A lower bound worked in full for formyl cyanide (NCCHO) with C1–C2 at 1.7 Å, (4e, 4o)

The model geometry is planar Cs, with these bond lengths in Å: C1–O 1.19; C1–C2 1.45; C2–N 1.14; C1–H 1.12. Angles: C1–C2–N 180°, O–C1–C2 127°, H–C1–C2 110°. From there C1–C2 is set to 1.7 Å, the pieces moving rigidly. H is the Coulomb Hamiltonian of 4 electrons in the 4 natural orbitals of a ¹A′ CASSCF/cc-pVDZ solution, with 12 inner orbitals (11 a′, 1 a″) kept full.

Orbitals (Cs labels; main atomic weights):
1 (a′): σ(C1–C2); C2 2p 33%, C1 2p 30%, C2 2s 23%
2 (a″): π(C1–O); O 2p 61%, C1 2p 38%
3 (a″): π*(C1–O); C1 2p 59%, O 2p 38%
4 (a′): σ*(C1–C2); C1 2p 32%, C2 2s 23%, C1 2s 19%

With E_pq = Σ_σ a†_pσ a_qσ, and leaving out the constant energy of the nuclei and inner orbitals, H = Σ h_pq E_pq + ½ Σ (pq|rs)(E_pq E_rs − δ_qr E_ps). The integrals below, rounded to whole millihartrees (mEh), define this finite model, whose lower bounds say nothing about the continuum. Those not related to them by permutation symmetry are zero.
h₁₁ = −2046, h₂₂ = −1832, h₃₃ = −1495, h₄₄ = −1425, h₁₄ = 130, h₂₃ = 36
(11|11) = 642, (22|22) = 579, (33|33) = 589, (44|44) = 663, (11|22) = 333, (11|33) = 376, (11|44) = 625, (22|33) = 565, (22|44) = 378, (33|44) = 430
(12|12) = 9, (13|13) = 17, (14|14) = 167, (23|23) = 182, (24|24) = 11, (34|34) = 23
(11|14) = 22, (11|23) = −77, (12|13) = −12, (12|24) = −9, (12|34) = 12, (13|24) = 12, (13|34) = −19, (14|22) = −83, (14|23) = 29, (14|33) = −100, (14|44) = −22, (22|23) = 97, (23|33) = 58, (23|44) = −84, (24|34) = −14

Enclose its lowest singlet energy E by a trial state and a certificate short enough to check.

Energy bounds are rounded outwards (lower ones down, upper ones up), and floors on eigenvalues and the certificate's constant are rounded down. Gaps come from the printed energies.

The determinant Φ with occupations |2200⟩ has E₀ = 2h₁₁ + 2h₂₂ + (11|11) + (22|22) + 4(11|22) − 2(12|12) = −5221. These orthogonal functions have its spin:
E₃₂²Φ/2, with coupling to Φ (23|23) = 182, lies −2h₂₂ + 2h₃₃ − (22|22) + (33|33) − 4(11|22) + 4(11|33) + 2(12|12) − 2(13|13) = 840 above it
E₄₁²Φ/2, with coupling to Φ (14|14) = 167, lies −2h₁₁ + 2h₄₄ − (11|11) + (44|44) − 4(11|22) + 4(22|44) + 2(12|12) − 2(24|24) = 1439 above it
E₃₁²E₄₂²Φ/4, with coupling to Φ 0
On Φ and these, H − E₀ has the lower triangle [0; 182, 840; 167, 0, 1439; 0, 167, 182, 2307]. The coefficients 1, −0.21, −0.11, 0.02 give E ≤ −5221 − 60.0049/1.0566 ≤ −5277.79. Full CI, which is numerically exact, gives E ≤ −5279.509, so the correlation energy E₀ − E is 58.509 mEh.

On 4 electrons, H is a sum over pairs of K = (h + h′)/3 + v, where h and h′ act on the pair's two electrons and v is their repulsion. A singlet has on average 3 singlet and 3 triplet pairs. Each costs at least K's lowest eigenvalue for its spin (the D condition). The normalized pair 11 has 2×(−2046)/3 + 642 = −722.0, and 12 has (−2046 − 1832)/3 + 333 ± 9. Here are K's blocks, as rounded lower triangles, each with a floor on its eigenvalues that was proved by exact elimination.
Singlet 11, 14, 22, 23, 33, 44: [−722.0; 92.4, −365.0; 9.0, −12.7, −642.3; −17.0, 24.0, 154.1, −362.0; 17.0, −26.9, 182.0, 99.0, −407.7; 167.0, 30.2, 11.0, −19.8, 23.0, −287.0] ≥ −795.3
Singlet 12, 13, 24, 34: [−950.7; −77.0, −787.3; −48.7, 41.0, −696.7; 41.0, −75.7, −86.0, −520.3] ≥ −984.7
Triplet 12, 13, 24, 34: [−968.7; −53.0, −821.3; 30.7, −17.0, −718.7; −17.0, 37.7, −58.0, −566.3] ≥ −988.0
Triplet 14: −699.0
Triplet 23: −726.0
So E ≥ −3×984.7 − 3×988.0 = −5918.1, a gap of 1091% of the correlation energy.

Holes give the Q condition. The full shell has the Fock elements F₁₁ = −2046 + 642 + 2×333 − 9 + 2×376 − 17 + 2×625 − 167 = 1071, F₂₂ = −1832 + 579 + 2×333 − 9 + 2×565 − 182 + 2×378 − 11 = 1097, F₃₃ = −1495 + 589 + 2×376 − 17 + 2×565 − 182 + 2×430 − 23 = 1614, F₄₄ = −1425 + 663 + 2×625 − 167 + 2×378 − 11 + 2×430 − 23 = 1903, F₁₄ = −208 and F₂₃ = −105, and the energy tr(h + F) = −1113. Its 4 holes have −F for h and the same repulsion, and form 3 singlet and 3 triplet pairs.
Singlet 11, 14, 22, 23, 33, 44: [−72.0; 129.2, −199.3; 9.0, −12.7, −152.3; −17.0, 24.0, 186.7, −156.7; 17.0, −26.9, 182.0, 131.5, −487.0; 167.0, 66.9, 11.0, −19.8, 23.0, −605.7] ≥ −660.6
Singlet 12, 13, 24, 34: [−380.7; −54.0, −502.0; −22.7, 41.0, −611.0; 41.0, −49.7, −63.0, −719.3] ≥ −753.2
Triplet 12, 13, 24, 34: [−398.7; −30.0, −536.0; 4.7, −17.0, −633.0; −17.0, 11.7, −35.0, −765.3] ≥ −774.9
Triplet 14: at least −533.4
Triplet 23: at least −520.7
So E ≥ −1113 − 3×753.2 − 3×774.9 = −5697.3, a gap of 714%.

Subtracting squares first does better. Let γ_pq = ⟨E_pq⟩ and Γ_pq,rs = Σ_στ ⟨a†_pσ a†_qτ a_sτ a_rσ⟩ = Γ_qp,sr = Γ_rs,pq in a real state, so that ⟨H⟩ = Σ h_pq γ_pq + ½ Σ (pr|qs) Γ_pq,rs. ‖B‖² is ⟨B†B⟩ summed over any spin components, P†_pq = a†_p↑a†_q↓ + a†_q↑a†_p↓ (one term if p = q), and σ_pq = a†_p σ a_q with Pauli's matrices.
s₁ = ‖P†₂₂ + 0.4P†₂₃ + 0.2P†₃₃‖² = 1.36 − 1.16γ₂₂ − 0.2γ₃₃ − 0.96γ₂₃ + 0.5Γ₂₂,₂₂ + 0.16Γ₂₃,₂₃ + 0.16Γ₂₃,₃₂ + 0.02Γ₃₃,₃₃ + 0.8Γ₂₂,₂₃ + 0.2Γ₂₂,₃₃ + 0.16Γ₂₃,₃₃
s₂ = ‖P†₁₁ + 0.73P†₁₄ + 0.11P†₄₄‖² = 2.0779 − 1.5329γ₁₁ − 0.545γ₄₄ − 1.6206γ₁₄ + 0.5Γ₁₁,₁₁ + 0.5329Γ₁₄,₁₄ + 0.5329Γ₁₄,₄₁ + 0.00605Γ₄₄,₄₄ + 1.46Γ₁₁,₁₄ + 0.11Γ₁₁,₄₄ + 0.1606Γ₁₄,₄₄
s₃ = ‖E₁₄ + 0.18E₂₃ + 0.13E₄₁ + 0.09E₃₂‖² = 0.0169γ₁₁ + 0.0081γ₂₂ + 0.0324γ₃₃ + γ₄₄ + 1.0169Γ₁₄,₄₁ + 0.0405Γ₂₃,₃₂ + 0.26Γ₁₁,₄₄ + 0.2268Γ₁₂,₄₃ + 0.3834Γ₁₃,₄₂ + 0.0324Γ₂₂,₃₃
s₄ = ‖E₂₄ − 0.38E₂₁ − 0.3E₁₂‖² = 0.1444γ₁₁ + 0.09γ₂₂ + γ₄₄ − 0.76γ₁₄ + 0.2344Γ₁₂,₂₁ + Γ₂₄,₄₂ + 0.228Γ₁₁,₂₂ − 0.76Γ₁₂,₂₄ − 0.6Γ₁₄,₂₂
s₅ = ‖E₁₃ − 0.82E₁₂ − 0.28E₄₃‖² = 0.6724γ₂₂ + 1.0784γ₃₃ − 1.64γ₂₃ + 0.6724Γ₁₂,₂₁ + Γ₁₃,₃₁ + 0.0784Γ₃₄,₄₃ − 1.64Γ₁₂,₃₁ + 0.4592Γ₁₃,₂₄ − 0.56Γ₁₃,₃₄
s₆ = ‖E₂₃ + 0.2E₃₂ − 0.2E₁₄ + 0.02E₄₁‖² = 0.0004γ₁₁ + 0.04γ₂₂ + γ₃₃ + 0.04γ₄₄ + 0.0404Γ₁₄,₄₁ + 1.04Γ₂₃,₃₂ − 0.008Γ₁₁,₄₄ − 0.04Γ₁₂,₄₃ − 0.392Γ₁₃,₄₂ + 0.4Γ₂₂,₃₃
s₇ = ‖σ₁₄ − 0.12σ₄₁ − 0.04σ₃₂‖² = 0.0432γ₁₁ + 0.0048γ₂₂ + 3γ₄₄ − 2.0288Γ₁₄,₁₄ − 1.0144Γ₁₄,₄₁ − 0.0032Γ₂₃,₂₃ − 0.0016Γ₂₃,₃₂ + 0.72Γ₁₁,₄₄ + 0.16Γ₁₂,₃₄ + 0.08Γ₁₂,₄₃ − 0.0192Γ₁₃,₂₄ − 0.0096Γ₁₃,₄₂
s₈ = ‖P†₂₃ − 0.27P†₁₁‖² = 2.0729 − 0.0729γ₁₁ − γ₂₂ − γ₃₃ + 0.03645Γ₁₁,₁₁ + Γ₂₃,₂₃ + Γ₂₃,₃₂ − 0.54Γ₁₁,₂₃
s₉ = ‖P†₁₄ − 0.72P†₁₁ − 0.1P†₄₄‖² = 2.5284 − 1.5184γ₁₁ − 1.01γ₄₄ + 1.64γ₁₄ + 0.2592Γ₁₁,₁₁ + Γ₁₄,₁₄ + Γ₁₄,₄₁ + 0.005Γ₄₄,₄₄ − 1.44Γ₁₁,₁₄ + 0.072Γ₁₁,₄₄ − 0.2Γ₁₄,₄₄
s₁₀ = ‖E₁₂ + E₁₃ + 0.65E₄₃‖² = γ₂₂ + 1.4225γ₃₃ + 2γ₂₃ + Γ₁₂,₂₁ + Γ₁₃,₃₁ + 0.4225Γ₃₄,₄₃ + 2Γ₁₂,₃₁ + 1.3Γ₁₃,₂₄ + 1.3Γ₁₃,₃₄

In ⟨H⟩ − 372.9s₁ − 160.8s₂ − 200s₃ − 20s₄ − 15s₅ − 69s₆ − 110.7s₇ − 59.8s₈ − 27s₉ − 2s₁₀, these coefficients change:
constant: −1.36×372.9 − 2.0779×160.8 − 2.0729×59.8 − 2.5284×27 ≥ −1033.5
γ₁₁: −2046 + 1.5329×160.8 − 0.0169×200 − 0.1444×20 − 0.0004×69 − 0.0432×110.7 + 0.0729×59.8 + 1.5184×27 ≈ −1765.23
γ₂₂: −1832 + 1.16×372.9 − 0.0081×200 − 0.09×20 − 0.6724×15 − 0.04×69 − 0.0048×110.7 + 59.8 − 2 ≈ −1358.43
γ₃₃: −1495 + 0.2×372.9 − 0.0324×200 − 1.0784×15 − 69 + 59.8 − 1.4225×2 ≈ −1455.12
γ₄₄: −1425 + 0.545×160.8 − 200 − 20 − 0.04×69 − 3×110.7 + 1.01×27 ≈ −1864.95
γ₁₄: 260 + 1.6206×160.8 + 0.76×20 − 1.64×27 ≈ 491.51
γ₂₃: 72 + 0.96×372.9 + 1.64×15 − 2×2 ≈ 450.58
Γ₁₁,₁₁: 321 − 0.5×160.8 − 0.03645×59.8 − 0.2592×27 ≈ 231.42
Γ₁₂,₂₁: 9 − 0.2344×20 − 0.6724×15 − 2 ≈ −7.77
Γ₁₃,₃₁: 17 − 15 − 2 = 0
Γ₁₄,₁₄: 625 − 0.5329×160.8 + 2.0288×110.7 − 27 ≈ 736.9
Γ₁₄,₄₁: 167 − 0.5329×160.8 − 1.0169×200 − 0.0404×69 + 1.0144×110.7 − 27 ≈ −39.56
Γ₂₂,₂₂: 289.5 − 0.5×372.9 = 103.05
Γ₂₃,₂₃: 565 − 0.16×372.9 + 0.0032×110.7 − 59.8 ≈ 445.89
Γ₂₃,₃₂: 182 − 0.16×372.9 − 0.0405×200 − 1.04×69 + 0.0016×110.7 − 59.8 ≈ −17.15
Γ₂₄,₄₂: 11 − 20 = −9
Γ₃₃,₃₃: 294.5 − 0.02×372.9 ≈ 287.04
Γ₃₄,₄₃: 23 − 0.0784×15 − 0.4225×2 ≈ 20.98
Γ₄₄,₄₄: 331.5 − 0.00605×160.8 − 0.005×27 ≈ 330.39
Γ₁₁,₁₄: 44 − 1.46×160.8 + 1.44×27 ≈ −151.89
Γ₁₁,₂₂: 9 − 0.228×20 = 4.44
Γ₁₁,₂₃: −24 + 0.54×59.8 ≈ 8.29
Γ₁₁,₄₄: 167 − 0.11×160.8 − 0.26×200 + 0.008×69 − 0.72×110.7 − 0.072×27 ≈ 16.22
Γ₁₂,₂₄: −18 + 0.76×20 = −2.8
Γ₁₂,₃₁: −24 + 1.64×15 − 2×2 = −3.4
Γ₁₂,₃₄: 24 − 0.16×110.7 ≈ 6.29
Γ₁₂,₄₃: 58 − 0.2268×200 + 0.04×69 − 0.08×110.7 ≈ 6.54
Γ₁₃,₂₄: 24 − 0.4592×15 + 0.0192×110.7 − 1.3×2 ≈ 16.64
Γ₁₃,₃₄: −38 + 0.56×15 − 1.3×2 = −32.2
Γ₁₃,₄₂: 58 − 0.3834×200 + 0.392×69 + 0.0096×110.7 ≈ 9.43
Γ₁₄,₂₂: −18 + 0.6×20 = −6
Γ₁₄,₄₄: −44 − 0.1606×160.8 + 0.2×27 ≈ −64.42
Γ₂₂,₂₃: 194 − 0.8×372.9 = −104.32
Γ₂₂,₃₃: 182 − 0.2×372.9 − 0.0324×200 − 0.4×69 = 73.34
Γ₂₃,₃₃: 116 − 0.16×372.9 ≈ 56.34
Sharing each, unrounded, among its equal moments gives new integrals, and a new K.
Singlet 11, 14, 22, 23, 33, 44: [−713.98; 8.45, −512.73; 4.44, −4.24, −699.52; 5.86, 24.00, 32.44, −509.11; 17.00, −26.87, 73.34, 146.04, −396.00; 16.22, 70.30, 11.00, −19.80, 23.00, −582.52] ≥ −716.68
Singlet 12, 13, 24, 34: [−716.00; −3.60, −697.45; −2.48, 13.03, −705.46; 6.42, −34.18, −22.90, −655.71] ≥ −716.68
Triplet 12, 13, 24, 34: [−700.45; −0.20, −697.45; −0.32, 3.60, −687.46; −0.13, 1.98, 5.10, −697.67] ≥ −700.47
Triplet 14: at least −433.61
Triplet 23: at least −474.82
So E ≥ −1033.5 − 3×716.68 − 3×700.47 = −5284.95, a gap of 9.3%, and with the short trial state −5284.95 ≤ E ≤ −5277.79.

What each square buys, with the weights optimized afresh each time:
square | E ≥ with those up to it | E ≥ with all but it
s₁ | −5454.5 | −5545
s₂ | −5342.8 | −5436.4
s₃ | −5321.5 | −5314.3
s₄ | −5316.8 | −5298.8
s₅ | −5314.3 | −5298.9
s₆ | −5304.6 | −5289.3
s₇ | −5302.7 | −5300.0
s₈ | −5292.6 | −5302.7
s₉ | −5284.8 | −5292.6
s₁₀ | −5284.7 | −5284.8

A semidefinite program over all squares of aa, a†a† and a†a (DQG) certifies −5281.140 (a gap of 2.8%, in 0.06 s). Adding T1 and T2′, the sums of two squares of cubic operators whose three-electron terms cancel, gives −5279.516 (a gap of 0.012%, in 0.1 s).